Ground-space overlaps and the gap of a qutrit chain with a matrix-product ground state

On an infinite chain with the states |0⟩, |1⟩, |2⟩, Ω has amplitudes ⋯A(s₁)A(s₂)⋯, where
A(0) = [[1,−1], [2,1]]
A(1) = [[1,−1], [1,−1]]
A(2) = [[2,−1], [−1,1]]
In H = Σhᵢ, each h projects 2 adjacent sites on the kernel of their density matrix in Ω. Bound the bulk gap Δ.

All bounds are rounded outwards (lower ones down, upper ones up). Percentages come from the printed bounds.

The entries of A(s₁)A(s₂) give the 2-site states that occur in Ω:
(1,1): −|00⟩ + 3|02⟩ − |10⟩ + 3|12⟩ + |21⟩ + 5|22⟩
(1,2): −2|00⟩ − 2|02⟩ − 2|10⟩ − 2|12⟩ − 3|20⟩ − |21⟩ − 3|22⟩
(2,1): 4|00⟩ + 3|01⟩ + 3|02⟩ − |10⟩ + 3|12⟩ + |20⟩ − 3|22⟩
(2,2): −|00⟩ − 3|01⟩ − |02⟩ − 2|10⟩ − 2|12⟩ + 2|20⟩ + 2|22⟩
They span 4 of 9 dimensions. Products of length 2 span all 2×2 matrices and 3 sites have exactly 4 zero-energy states. So on any longer stretch those differ only by their end indices, and Ω is the infinite chain's only one.

Lower bounds. Let εₘ be the least nonzero level of m consecutive terms with open ends. Terms more than 1 apart commute, so their products are ≥ 0, and ‖h‖ ≤ 1. Squaring the block and adding its translates, as Knabe did, then gives Δ ≥ (mεₘ − 1)/(m − 1), which no length below makes positive. A semidefinite program also finds a γ for which H² − γH splits into positive m-term pieces and positive distant products, so Δ ≥ γ.
m | largest matrix | εₘ ≥ | unknowns in the program | γ | seconds
2 | 26 | 0.1897 | 11 | fails (≈ −0.17) | 0.01
3 | 80 | 0.1582 | 254 | 0.1130 | 0.09
4 | 242 | 0.1454 | 2927 | 0.1209 | 7
5 | 728 | 0.1386 | – | not run | 0.4

The transfer map E(X) = ΣA(s)XA(s)ᵀ is [[6,−4,−4,3], [1,2,−2,−1], [1,−2,2,−1], [6,0,0,3]] on X₁₁,X₁₂,X₂₁,X₂₂. From (x − 4)(x − 9)(x² + 8) = 0 its top eigenvalue is λ = 9, with left eigenvector L = [[54,−24], [−24,35]] and right R = diag(1, 1). The next in modulus is 4, so the correlation length is 1.23.

Inner products of n-site ground states are entries of Eⁿ:
E²: [[46,−24,−24,35], [0,4,−12,0], [0,−12,4,0], [54,−24,−24,27]]
E³: [[438,−184,−184,291], [−8,32,−32,8], [−8,−32,32,8], [438,−216,−216,291]]
E⁴: [[4006,−1752,−1752,2555], [0,160,−96,0], [0,−96,160,0], [3942,−1752,−1752,2619]]
E⁵: [[35862,−16024,−16024,23187], [64,512,−512,−64], [64,−512,512,−64], [35862,−15768,−15768,23187]]
They fix δ = ‖G_XY G_YZ − G_XYZ‖, where G projects on the zero-energy states of adjacent stretches X, Y, Z. Following Fannes, Nachtergaele and Werner, cover the chain by blocks XY of m terms, s = |X| = |Z| sites apart. Each is at least εₘ(1 − G), and those projectors add up to an operator with gap at least 1 − 2δ. Averaging over the s placements gives Δ ≥ (s/m)εₘ(1 − 2δ):
2+1+2 sites: δ ≤ 0.766, no bound
2+2+2 sites: δ ≤ 0.304, Δ ≥ (2/3)·0.1582·0.392 ≥ 0.0413
3+2+3 sites: δ ≤ 0.3, Δ ≥ (3/4)·0.1454·0.4 ≥ 0.0436
3+3+3 sites: δ ≤ 0.11, Δ ≥ (3/5)·0.1386·0.78 ≥ 0.0648
Nachtergaele's martingale method instead sorts an excitation by the leftmost site Z at which it leaves the ground space. If YZ has n sites and m terms, X is infinite and δ√n < 1, then Δ ≥ εₘ(1 − δ√n)²/m:
∞+2+1 sites: δ ≤ 0.287, δ√3 ≤ 0.498, Δ ≥ 0.1897·0.502²/2 ≥ 0.0239
∞+3+1 sites: δ ≤ 0.129, δ√4 ≤ 0.258, Δ ≥ 0.1582·0.742²/3 ≥ 0.0290
∞+4+1 sites: δ ≤ 0.0413, δ√5 ≤ 0.093, Δ ≥ 0.1454·0.907²/4 ≥ 0.0299
∞+5+1 sites: δ ≤ 0.0204, δ√6 ≤ 0.05, Δ ≥ 0.1386·0.95²/5 ≥ 0.0250

One site has density matrix [[235,71,103], [71,82,68], [103,68,484]]/801. A single mode Σₓe^(ikx)(Oₓ − ⟨O⟩)Ω is orthogonal to Ω, so Δ is at most its energy f/S, where f and S are the Fourier sums over all x of ⟨O₀†HOₓ⟩ and of the connected Cₓ = ⟨O₀†Oₓ⟩. Cₓ and S come from unrounded values:
O | ⟨O⟩ | C₀, C₁, C₂ | f | k | S | Δ ≤
|0⟩⟨0| | 235/801 | 0.207, 0.0472, −0.00406 | 0.216220 + (525803/11714625) cos k | π/3 | 0.267855 | 0.892
|0⟩⟨1| | 71/801 | 0.0945, −0.00328, −0.00114 | 0.1262 − 0.006420 cos k | 2π/3 | 0.1005 | 1.29
|0⟩⟨2| | 103/801 | 0.588, 0.0266, 0.0379 | 0.432 − 0.0403 cos k | 0 | 0.791 | 0.496
|1⟩⟨0| | 71/801 | 0.286, −0.00328, −0.00114 | 0.3812 − 0.05638 cos k | 0 | 0.2797 | 1.17
|1⟩⟨1| | 82/801 | 0.0919, −0.0105, 0.00216 | 0.117 − 0.0168 cos k | π | 0.115 | 1.17
|1⟩⟨2| | 68/801 | 0.597, 0.0136, 0.00173 | 0.853 − 0.0936 cos k | 0 | 0.635 | 1.20
|2⟩⟨0| | 103/801 | 0.277, 0.0266, 0.0379 | 0.2286 − 0.003767 cos k | 0 | 0.4801 | 0.469
|2⟩⟨1| | 68/801 | 0.0952, 0.0136, 0.00173 | 0.09045 + 0.001776 cos k | 0 | 0.1332 | 0.693
|2⟩⟨2| | 484/801 | 0.239, 0.0925, 0.0119 | 0.2233 + 0.1240 cos k | 0 | 0.4292 | 0.810
Optimizing a plane wave of one tensor that replaces the A's on 1, 2, 3, 4, 5 sites (8, 24, 72, 216, 648 parameters, 1 s) gives Δ ≤ 0.1299, 0.1224, 0.1221, 0.1221, 0.1221 at k = 0.

So 0.1209 ≤ Δ ≤ 0.1221, a width of 0.98% of the upper bound. Overlapping blocks reach 53% of the upper bound, and the martingale method 24%.